13 + 7 unequal charges on the sphere S² with the long-range repulsion −r

20 classical particles lie on the unit sphere in ℝ³: 13 of kind A with charge q = 1 and 7 of kind B with charge q = 6. A pair at chord distance r has the energy qq′ times −r. Enclose the lowest total energy E₀.

Bounds are rounded outwards (lower ones down, upper ones up). Unless stated otherwise, gaps come from the printed bounds, and shares of the gap are rounded so that they add up.

With t = x·y = 1 − r²/2, two unit charges have f(t) = −(2 − 2t)^(1/2). The zonal polynomials of S² are P₁ = t, P₂ = (3t² − 1)/2, P₃ = (5t³ − 3t)/2, P₄ = (35t⁴ − 30t² + 3)/8, … By the addition theorem, Σ_ij z_i z_j P_k(t_ij) ≥ 0 for any weights z.

First take z = q. Then any h = Σ c_k P_k ≤ f with c₁, c₂, … ≥ 0 gives E₀ ≥ [3025c₀ − 265h(1)]/2, as Σq = 55 and Σq² = 265. That is the Delsarte–Yudin problem for M = 605/53 ≈ 11.415 equal particles. If their low multipoles vanished, a particle's partners would have Σ t^j = M⟨t^j⟩ − 1, with the uniform average ⟨t^j⟩, that is −1, 2.805, −1, 1.283, −1, … The best h of degree m touches f at the nodes t of their Gauss or Radau rule, with weights w, and proves 132.5 Σ w f. The table uses the unrounded t and w.
m | t (w) | f(t) | lower bound
1 | −0.096 (10.42) | −1.481 | −2043.2
2 | −1 (2.51), 0.192 (7.9) | −2.000, −1.271 | −1997.4
3 | −0.646 (4.81), 0.377 (5.6) | −1.815, −1.117 | −1985.93
4 | −1 (0.9), −0.469 (4.64), 0.426 (4.87) | −2.000, −1.714, −1.071 | −1984.46

A single h touches f at the same t for all pairs, whatever their charges. Instead give pairs of the kinds a and b their own h_ab = c_ab + Σ G_k[a, b] P_k ≤ f. If the matrices G_k are positive semidefinite, each multipole term T_k = ½ Σ_ij q_i q_j G_k[a_i, a_j] P_k(t_ij) is nonnegative, and E is a constant plus Σ_pairs qq′(f − h_ab) + Σ T_k. A certificate of degree 4, checked in interval arithmetic, is
h_AA = −1.34311 + 0.7898 P₁ + 0.1738 P₂ + 0.0734 P₃ + 0.0325 P₄
h_AB = −1.34394 + 0.7726 P₁ + 0.1516 P₂ + 0.0462 P₃ + 0.0111 P₄
h_BB = −1.35029 + 0.7558 P₁ + 0.1323 P₂ + 0.0307 P₃ + 0.0038 P₄
The G_k pass an exact positivity test, with determinants 2.0×10⁻⁵, 1.1×10⁻⁵, 0.00012, 2.9×10⁻⁷. The constant is qq′c_ab for each pair, less ½q² Σ_k G_k[a, a] for each particle:
E₀ ≥ 78 × (−1.34311) + 546 × (−1.34394) + 756 × (−1.35029) − 6.5 × 1.0695 − 126 × 0.9226 = −1982.57241.

Semidefinite programs give the best certificates. The middle columns are the dual optimum's nearest shell with at least 0.05 partners, as t (partners), and are uncertified.
degree | A around A | A around B | B around B | lower bound | seconds
1 | 0.057 (12) | −0.042 (13) | −0.151 (6) | −2042.3 | 0.09
2 | 0.411 (10.43) | 0.267 (9.33) | 0.103 (4.72) | −1996.3 | 0.1
4 | 0.774 (7.12) | 0.499 (4.97) | 0.265 (3.62) | −1982.54 | 0.2
5 | 0.835 (5.38) | 0.509 (5.07) | 0.257 (3.65) | −1982.032 | 0.3
7 | 0.861 (4.84) | 0.557 (3.62) | 0.275 (3.63) | −1981.553 | 0.3
12 | 0.894 (3.67) | 0.559 (2.92) | 0.288 (3.64) | −1981.404 | 0.7
20 | 0.893 (3.7) | 0.562 (2.88) | 0.287 (3.64) | −1981.403 | 1.3

The best of 800 numerical descents (point group C1) has its nearest pairs in these ranges (up to four in a row).
pairs | t (partners) | energy of all such pairs
A around A | 0.95 to 0.44 (6.62), 0.38 to 0.31 (0.46), 0.25 to 0.15 (1.08), 0.06 to 0.01 (0.31) | −84.640
A around B | 0.65 to 0.56 (2.86), 0.42 to 0.09 (2.43), 0.01 to −0.46 (3.71), −0.53 to −0.63 (2.14) | −786.707
B around B | 0.31 to 0.24 (3.43), −0.35 (0.29), −0.48 (0.29), −0.57 (0.29) | −1109.925
So −1981.403 ≤ E₀ ≤ −1981.272. Relative to the correlation energy (the 141.3 saved over random positions), the gap is 2.3% with a single h of degree 4, and with matrices 43% at degree 1, 11% at 2, 0.90% at 4, 0.54% at 5, 0.20% at 7, 0.093% at 12 and 0.093% at 20.

From unrounded values, the last gap comes from f − h on AA pairs (23%), f − h on AB pairs (18%), T₇ (14%), T₈ (9%) and other terms, each no larger (36% in all). In the degree-20 certificate, the top eigenvectors of G₁, G₂, …, times the charges, weight a B 5.84, 5.06, 3.69, 1.79, 0.14, −1.08 times as much as an A, against the charge ratio 6.